Quantum Max Cut on an octagonal antiprism

On 16 qubits, hᵢⱼ = (1 − SWAPᵢⱼ)/2 projects on a singlet. Bound the top eigenvalue λ of Σ hᵢⱼ over the 32 edges 1–2, 1–8, 1–9, 1–10, 2–3, 2–10, 2–11, 3–4, 3–11, 3–12, 4–5, 4–12, 4–13, 5–6, 5–13, 5–14, 6–7, 6–14, 6–15, 7–8, 7–15, 7–16, 8–9, 8–16, 9–10, 9–16, 10–11, 11–12, 12–13, 13–14, 14–15, 15–16.

Bounds are rounded outwards (lower ones down, upper ones up). Percentages come from the printed bounds, and the share of λ that the matching achieves is rounded down.

Any state's score bounds λ from below. A maximum cut, {1,3,5,7,10,12,14,16} | {2,4,6,8,9,11,13,15}, misses 1–10, 2–11, 3–12, 4–13, 5–14, 6–15, 7–16, 8–9, and scores 24/2 as a product state. Singlets on the matching 1–10, 2–11, 3–12, 4–13, 5–14, 6–15, 7–16, 8–9 leave 1/4 on the other edges, and score 8 + 24/4 = 14.

From above, a star of d edges has Σh ≤ (d+1)/2, so the positive parts of 2⟨h⟩ − 1 form a fractional matching. Its dual, yᵢ + yⱼ ≥ 1 with y = 1/2 on every vertex, gives λ ≤ (32 + 8)/2 = 20.

Squares of Hermitian operators are nonnegative, and expand by h² = h and {hᵢⱼ, hᵢₖ} = (hᵢⱼ + hᵢₖ − hⱼₖ)/2. Images are under the 32 symmetries generated by (1 2)(3 8)(4 7)(5 6)(9 11)(12 16)(13 15), (1 8 7 6 5 4 3 2)(9 16 15 14 13 12 11 10) and (1 9 8 16 7 15 6 14 5 13 4 12 3 11 2 10).
  (10 − 5(h₁,₂ + h₁,₈) − 4(h₁,₉ + h₁,₁₀))² = 100 − 42.5(h₁,₂ + h₁,₈) − 36(h₁,₉ + h₁,₁₀) − 12.5h₂,₈ − 10(h₂,₉ + h₂,₁₀ + h₈,₉ + h₈,₁₀) − 8h₉,₁₀, weight 3, 16 images
  (3 − 2(h₁,₂ + h₁,₁₀ + h₂,₁₀))² = 9 − 6(h₁,₂ + h₁,₁₀ + h₂,₁₀), weight 1, 16 images
The weighted sum is ≥ 0, with constant 16×3×100 + 16×9 = 4944. Dropping non-edges, each coefficient of −h should reach 288:
  16 edges like 1–2: 2×3×42.5 + 3×8 + 6 = 285, short by 3 each
  16 edges like 1–9: 2×3×36 + 2×3×10 + 2×6 = 288
Since h ≤ 1, λ ≤ (4944 + 48)/288 < 17.3334.

Diagonalization certifies 15.7666 ≤ λ ≤ 15.7667. Measured from the lower end, the stars are 27% off and these squares 9.9%. At level k of a hierarchy, a semidefinite program finds the best sum of squares of degree-k polynomials in Paulis or swaps:
  Pauli level 1 (8 moments): λ ≤ 21.0775, 34% off
  swap level 1 (220 moments, 0.1 s): λ ≤ 16.4423, 4.3% off
  Pauli level 2 (220 moments, 0.3 s): λ ≤ 16.0869, 2.0% off

Uncertified ⟨h⟩ at swap level 1 (in brackets, the top eigenstate), for one edge of each symmetry class: 0.66 (0.64) on 1–2, 0.37 (0.34) on 1–9.

Total spin 8 scores 0. For each lower total spin S, the top eigenvalue, and its bound from swap level 1 with ⟨hS²⟩ = S(S+1)⟨h⟩ imposed:
  S = 7, irrep [15,1], dimension 16 − 1 = 15: x/2 ≈ 3.090, where x⁴ − 16x³ + 88x² − 184x + 94 = 0; bound 3.500
  S = 6, irrep [14,2], dimension 120 − 16 = 104: 6.093; bound 6.811
  S = 5, irrep [13,3], dimension 560 − 120 = 440: 8.724; bound 9.592
  S = 4, irrep [12,4], dimension 1820 − 560 = 1260: 11.021; bound 11.875
  S = 3, irrep [11,5], dimension 4368 − 1820 = 2548: 12.878; bound 13.702
  S = 2, irrep [10,6], dimension 8008 − 4368 = 3640: 14.475; bound 15.073
  S = 1, irrep [9,7], dimension 11440 − 8008 = 3432: 15.240; bound 15.986
  S = 0, irrep [8,8], dimension 12870 − 11440 = 1430: 15.767; bound 16.443
Only S = 0 and 1 have bounds reaching λ.

By the printed squares alone, the matching achieves 14/17.3334 ≥ 80.7% of λ.